Building the Kantorovich potential of three electrons on 10 sites of a square lattice

A finite lattice model has three electrons, at most one per site. The sites are A (0,0), B (1,0), C (2,0), D (3,0), E (4,0), F (2,1), G (3,1), H (4,1), J (5,1), K (3,2):

  A B C D E
      F G H J
        K

The softened Coulomb pair energy 180/(r + 1) is rounded to w = 90, 75, 60, 56, 47, 45, 43, 39, 36, 35, 30 at squared distances r² = 1, 2, 4, 5, 8, 9, 10, 13, 16, 17, 26. The mean occupations are ρ = A 0.2, B 0.2, C 0.25, D 0.25, E 0.25, F 0.3, G 0.35, H 0.35, J 0.4, K 0.45. A plan is a mixture of configurations (lists of occupied sites) with these means, and V is the least mean repulsion of any plan. No quantum state with these occupations has less.

The pair energies are
   B  C  D  E  F  G  H  J  K
A 90 60 45 36 56 43 35 30 39
B    90 60 45 75 56 43 35 47
C       90 60 90 75 56 43 56
D          90 75 90 75 56 60
E             56 75 90 75 56
F                90 60 45 75
G                   90 60 90
H                      90 75
J                         56

Given any potential u on the sites, call a configuration's repulsion minus its sum of u its net energy. If c is the lowest of the 120 net energies, averaging gives V ≥ c + Σ u_i ρ_i. Start from the potential of ρ less the one unit of charge nearest the site (its own first), rounded: u = A 75, B 93, C 115, D 128, E 118, F 124, G 144, H 132, J 97, K 116. The lowest are AEG, AGH, AGJ, BGJ, with c = 154 − 75 − 118 − 144 = −183, so V ≥ −183 + 348.65 = 165.65.

If every lowest configuration has at most k electrons in a set S, but ρ(S) > k, raising u on S by δ gains δ(ρ(S) − k), until a fuller configuration ties. Each step scans many sets for an S with a large gain. It lists the configurations that are lowest, then one that ties with them soonest and its present net energy. A site written twice counts double, and is raised by 2δ.
1. S = CDFK has ρ = 1.25 but gets none from AEG, AGH, AGJ, BGJ. ADH has 1 there, at 155 − 75 − 128 − 132 = −180, so δ = 3. Now u = (75, 93, 118, 131, 118, 127, 144, 132, 97, 119), c = −183, V ≥ 169.4.
2. S = DEFGHJK has ρ = 2.35 but gets 2 from ADH, AEG, AFH, AGH, AGJ, BGJ, CEK. DFH has 3 there, at 210 − 131 − 127 − 132 = −180, so δ = 3. Now u = (75, 93, 118, 134, 121, 130, 147, 135, 100, 122), c = −189, V ≥ 170.45.
3. S = FGK has ρ = 1.1 but gets at most 1 from ADH, AEG, AFH, AGH, AGJ, BGJ, CEK, DFH. EFK has 2 there, at 187 − 121 − 130 − 122 = −186, so δ = 3. Now u = (75, 93, 118, 134, 121, 133, 150, 135, 100, 125), c = −192, V ≥ 170.75.
4. S = DEGHJK has ρ = 2.05 but gets at most 2 from AEG, AFH, AGH, AGJ, BGJ, CEK, DFH, EFK. DJK has 3 there, at 172 − 134 − 100 − 125 = −187, so δ = 5. Now u = (75, 93, 118, 139, 126, 133, 155, 140, 105, 130), c = −202, V ≥ 171.
5. S = ABCFHJK has ρ = 2.15 but gets at most 2 from AEG, AGH, AGJ, BGJ, CEK, DFH, DJK, EFK. CHK has 3 there, at 187 − 118 − 140 − 130 = −201, so δ = 1. Now u = (76, 94, 119, 139, 126, 134, 155, 141, 106, 131), c = −204, V ≥ 171.15.
6. S = AABBCDFK has ρ = 2.05 but gets 2 from AGH, AGJ, BGJ, CEK, CHK, DFH, DJK, EFK. ADK has 4 there, at 144 − 76 − 139 − 131 = −202, so δ = 2/2 = 1. Now u = (78, 96, 120, 140, 126, 135, 155, 141, 106, 132), c = −206, V ≥ 171.2.

The lowest configurations can now be mixed into ρ, and such a plan attains the bound:
probability | configuration | repulsion | sum of u
0.2 | AGJ | 43 + 30 + 60 = 133 | 339
0.2 | DFH | 75 + 75 + 60 = 210 | 416
0.15 | BGJ | 56 + 35 + 60 = 151 | 357
0.15 | CHK | 56 + 56 + 75 = 187 | 393
0.1 | CEK | 60 + 56 + 56 = 172 | 378
0.1 | EFK | 56 + 56 + 75 = 187 | 393
0.05 | BEK | 45 + 47 + 56 = 148 | 354
0.05 | DJK | 56 + 60 + 56 = 172 | 378
Hence V = 0.2·133 + 0.2·210 + 0.15·151 + 0.15·187 + 0.1·172 + 0.1·187 + 0.05·148 + 0.05·172 = 171.2, which is 90.42 below the mean field, Σ_{i<j} w_ij ρ_i ρ_j = 261.62. Relative to that 90.42, the gap was 6.1% initially, 2.0% after step 1, 0.50% after step 3 and 0.055% after step 5.

A state with this density exceeds V by its mean net energy above c. The next configurations are AEG (1 above), AEK (1 above), DFJ (1 above), ADH (2 above), BHK (2 above) and AFH (3 above), which ties with four others. So any state with this density, quantum or classical, whose repulsion is at most 171.3 has at least 90% of its probability on the ten lowest ones.